Coupled CH₃ and CD₃ tops in isobutyraldehyde

In isobutyraldehyde (SMILES CC(C)C=O), with the dihedral H–C–C–O near 115°, top 1 is a CH₃ on C and top 2 a CD₃ on C, with top 1 nearer to the O atom. Let φᵢ be top i's angle from the potential's minimum, right-handed about the bond that points out to it. With pᵢ = −i∂/∂φᵢ, yᵢ = 1 − cos 3φᵢ and sᵢ = sin 3φᵢ, the model on the torus is, in cm⁻¹,

H = 5.4p₁² + 2.83p₂² − 0.12p₁p₂ + 476y₁ + 554y₂ + 58y₁y₂ − 65s₁s₂.

The potential was fitted to MP2/def2-TZVP energies of relaxed structures (rms error 10 cm⁻¹), and the kinetic terms come from the moments of inertia; the rounded numbers define H. Each pᵢ is conserved modulo 3. Let E(σ₁,σ₂) be the lowest level with pᵢ ≡ σᵢ, and bound E(0,0), E(1,0), E(0,1), E(1,1) and E(1,−1) well enough to order them. All claims are about this model, not about experiment.

Bounds, including derived ones and the separated tops' levels, are rounded outwards (lower ones down, upper ones up), unless marked ≈. The percentage comes from the printed numbers.

First separate the tops, using −0.12p₁p₂ ≥ −0.06(p₁² + p₂²), 58y₁y₂ ≥ 0 and −65s₁s₂ ≥ −32.5(s₁² + s₂²). Then H ≥ h₁ + h₂, with h₁ = 5.34p₁² + 476y₁ − 32.5s₁² and h₂ = 2.77p₂² + 554y₂ − 32.5s₂². Plane waves with a bounded tail give their two lowest levels from below: h₁ has 97.58 and 288.591 for σ = 0, and 97.58 and 288.588 for σ = ±1; h₂ has 77.068 and 229.028 for σ = 0, and 77.068 and 229.028 for σ = ±1. The sum of the two tops' lowest levels bounds a sector's lowest level. The smaller sum with one top excited, β, bounds its next level.

In every sector the separable bound is 174.648, and β = 326.608.

Against the upper bound E(0,0) ≤ 187.065126 found below, this is 12.4 too low (6.6% of E(0,0), in 400 ms), whereas the product state closest to the last Ritz vector below gives E(0,0) ≤ 187.29, 0.22 higher. Switching on one coupling at a time (uncertified), −0.12p₁p₂ moves the level by −0.0053 and leaves a slack of 1.4; 58y₁y₂ moves the level by 0.49 and leaves a slack of 0.49; −65s₁s₂ moves the level by −0.30 and leaves a slack of 10.

In waves with pᵢ = σᵢ + 3kᵢ, the diagonal is the kinetic energy plus 1088, and the elements for a step in (p₁, p₂) are −267 for ±(3, 0), −306 for ±(0, 3), 30.75 for ±(3, 3) and −1.75 for ±(3, −3). Keep |kᵢ| ≤ M. The Ritz vector's mean and variance, evaluated exactly, go into Temple's inequality with β. In the table it first beats the separable bound at M = 4, where it is 187.383 − 315.19/(326.608 − 187.383) ≈ 185.12 for E(0,0). Differences between sectors are taken before the levels' bounds are rounded.

M | E(0,0) | E(1,0) − E(0,0) | E(0,1) − E(0,0) | E(1,1) − E(1,−1) | time
1 | no bound | no bound | no bound | no bound | 10 ms
2 | [78, 215] | [−142, 138] | [−139, 138] | [−148, 148] | 20 ms
3 | [170, 191] | [−22, 21] | [−22, 21] | [−24, 24] | 30 ms
4 | [185.1, 187.4] | [−2.4, 2.3] | [−2.7, 2.4] | [−3.0, 3.0] | 50 ms
5 | [186.92, 187.09] | [−0.17, 0.17] | [−0.23, 0.18] | [−0.24, 0.24] | 70 ms
6 | [187.0585, 187.0658] | [−0.008, 0.008] | [−0.012, 0.008] | [−0.012, 0.012] | 100 ms
7 | [187.06494, 187.06514] | [−0.00017, 0.00024] | [−0.00036, 0.00022] | [−0.00038, 0.00038] | 100 ms
8 | [187.065122, 187.065127] | [3.61×10⁻⁵, 4.35×10⁻⁵] | [−8×10⁻⁶, 4×10⁻⁶] | [−8×10⁻⁶, 8×10⁻⁶] | 200 ms
9 | [187.065125, 187.065126] | [3.9743×10⁻⁵, 3.9835×10⁻⁵] | [−10×10⁻⁸, 6×10⁻⁸] | [−1.1×10⁻⁷, 1.1×10⁻⁷] | 300 ms
10 | [187.065125, 187.065126] | [3.9788×10⁻⁵, 3.9790×10⁻⁵] | [5.2×10⁻⁹, 6.7×10⁻⁹] | [−1.1×10⁻⁹, 1.1×10⁻⁹] | 300 ms
11 | [187.065125, 187.065126] | [3.9788×10⁻⁵, 3.9789×10⁻⁵] | [6.2323×10⁻⁹, 6.2421×10⁻⁹] | [−8×10⁻¹², 8×10⁻¹²] | 500 ms
12 | [187.065125, 187.065126] | [3.9788×10⁻⁵, 3.9789×10⁻⁵] | [6.2393×10⁻⁹, 6.2395×10⁻⁹] | [−3.8×10⁻¹⁴, 3.5×10⁻¹⁴] | 700 ms
13 | [187.065125, 187.065126] | [3.9788×10⁻⁵, 3.9789×10⁻⁵] | [6.2393×10⁻⁹, 6.2394×10⁻⁹] | [−1.75×10⁻¹⁵, −1.47×10⁻¹⁵] | 800 ms

The sign of E(1,0) − E(0,0) is fixed at M = 8, the sign of E(0,1) − E(0,0) is fixed at M = 10 and the sign of E(1,1) − E(1,−1) is fixed at M = 13. The last row's bounds also put E(1,0) − E(0,1) in [3.9782×10⁻⁵, 3.9783×10⁻⁵] and E(1,1) − E(1,0) in [6.2393×10⁻⁹, 6.2394×10⁻⁹], so the order in isobutyraldehyde is E(0,0) < E(0,1) < E(1,0) < E(1,1) < E(1,−1). The splitting E(1,0) − E(0,0) is 1.1928 to 1.1929 MHz. For independent tops the splittings would add; here the mean of E(1,±1) departs from that by an amount in [3.12×10⁻¹⁵, 3.48×10⁻¹⁵]. Alone, and uncertified, −0.12p₁p₂ would make E(1,1) − E(1,−1) equal to −1.7×10⁻¹⁵, and −65s₁s₂ to 6.3×10⁻¹⁷.

Gaps and ratios use the printed bounds unless stated. Intermediate decimals and uncertified values are each rounded from full precision. The conclusions use the row M = 13.